A wire network of seven cells at flux 3/8 per square

· 1 2 ·
3 4 5 6
7 · · ·

Equal digits mark the unit squares of one cell, and thin wires follow the cells' outlines. With f = 3/8 flux quanta per square, bound the lowest eigenvalue λ of (−i d/ds − a)², where a is the vector potential along a wire and junctions are Kirchhoff. In a superconductor, λ sets the Little–Parks shift of Tc.

Bounds are rounded outwards (lower ones down, upper ones up). Percentages come from the printed bounds.

From the picture's lower left corner, the junctions are at A(2, 3), B(1, 2), C(2, 2), D(3, 2), E(0, 1), F(1, 1), G(2, 1), H(3, 1). A ring of length P whose flux is δ from an integer costs at least (2πδ/P)². Share out each wire's kinetic energy among rings:

cells enclosed | wires | P | flux | level | share | share×level ≥
1 | AB AC BC | 4 | 3/8 | 9π²/256 | 1/2 | 0.173
2 | AC AD CD | 4 | 3/8 | 9π²/256 | 1/2 | 0.173
3 | BE BF EF | 4 | 3/8 | 9π²/256 | 1/2 | 0.173
4 | BC BF CG FG | 4 | 3/8 | 9π²/256 | 1/2 | 0.173
5 | CD CG DH GH | 4 | 3/8 | 9π²/256 | 1/2 | 0.173
6 | DH DH′ | 4 | 3/8 | 9π²/256 | 1/2 | 0.173
7 | EF EF′ | 4 | 3/8 | 9π²/256 | 1/2 | 0.173
1, 2, 3, 4, 5, 6, 7 | AB AD BE DH′ EF′ FG GH | 14 | 21/8 | 9π²/3136 | 1/2 | 0.014

No wire's shares may exceed 1 in all, and each wire collects share×level from every ring through it. The phase θ is for later.

wire | cells beside it | ℓ | θ = 2πf∫x dy | share used | cost per probability
AB | 1 | 2 | −3π/4 | 1 | 0.173 + 0.014 = 0.187
AC | 1, 2 | 1 | −3π/2 | 1 | 0.173 + 0.173 = 0.346
AD | 2 | 2 | −9π/4 | 1 | 0.173 + 0.014 = 0.187
BC | 1, 4 | 1 | 0 | 1 | 0.173 + 0.173 = 0.346
BE | 3 | 2 | 0 | 1 | 0.173 + 0.014 = 0.187
BF | 3, 4 | 1 | −3π/4 | 1 | 0.173 + 0.173 = 0.346
CD | 2, 5 | 1 | 0 | 1 | 0.173 + 0.173 = 0.346
CG | 4, 5 | 1 | −3π/2 | 1 | 0.173 + 0.173 = 0.346
DH | 5, 6 | 1 | −9π/4 | 1 | 0.173 + 0.173 = 0.346
DH′ | 6 | 3 | −3π | 1 | 0.173 + 0.014 = 0.187
EF | 3, 7 | 1 | 0 | 1 | 0.173 + 0.173 = 0.346
EF′ | 7 | 3 | 3π/4 | 1 | 0.173 + 0.014 = 0.187
FG | 4 | 1 | 0 | 1 | 0.173 + 0.014 = 0.187
GH | 5 | 1 | 0 | 1 | 0.173 + 0.014 = 0.187

The cheapest wire bounds the whole, so λ ≥ 0.187, set by AB, AD, BE, DH′, EF′, FG and GH. From above, London's trial state has constant modulus. If its phase winds (0, 0, 1, 0, 1, 0, 0) times around the cells, its loop currents 2πj obey Kirchhoff's equations, with lengths as resistances and winding − flux as the source:

4j₁ − j₂ − j₄ = −3/8
−j₁ + 4j₂ − j₅ = −3/8
4j₃ − j₄ − j₇ = 1 − 3/8
−j₁ − j₃ + 4j₄ − j₅ = −3/8
−j₂ − j₄ + 4j₅ − j₆ = 1 − 3/8
−j₅ + 4j₆ = −3/8
−j₃ + 4j₇ = −3/8

Thus j ≈ (−0.13861, −0.10495, 0.12180, −0.07450, 0.09381, −0.07030, −0.06330), and Σj×(right side) ≈ 0.30413. Times 4π², over the total length 21, this gives λ ≤ 0.5718. The windings (0, 1, 0, 1, 0, 0, 0) give the next-lowest value, 0.5775.

Solving on each wire gives an exact count. The levels below k² number Σ⌊kℓ/π⌋ plus the negative pivots of the Hermitian matrix with diagonal Σ cot kℓ and off-diagonals −Σexp(iθ)/sin kℓ.

Here every kℓ is below π, so only the pivots count.

k | pivots, A to H | count
0.6709 | 1.73, 2.38, 2.98, 1.26, 0.476, 1.80, 1.55, 0.0025 | 0
0.671 | 1.73, 2.37, 2.98, 1.25, 0.475, 1.80, 1.54, −8.0×10⁻⁵ | 1

The count gives 0.45010 ≤ λ ≤ 0.45025. The rings reach 42% of that upper bound, and London's exceeds it by 27%.

The three methods at this and other fields:

flux f | rings' bound, best shares | λ | London's bound | windings
1/16 | 0.0161 | 0.0276 to 0.0277 | 0.0278 | (0, 0, 0, 0, 0, 0, 0)
1/8 | 0.0625 | 0.108 to 0.109 | 0.111 | (0, 0, 0, 0, 0, 0, 0)
3/16 | 0.110 | 0.234 to 0.235 | 0.250 | (0, 0, 0, 0, 0, 0, 0)
1/4 | 0.184 | 0.301 to 0.302 | 0.399 | (0, 0, 0, 1, 0, 0, 0)
3/8 | 0.187 | 0.45010 to 0.45025 | 0.572 | (0, 0, 1, 0, 1, 0, 0)
1/2 | 0.333 | 0.467 to 0.468 | 0.563 | (0, 1, 0, 1, 0, 1, 1)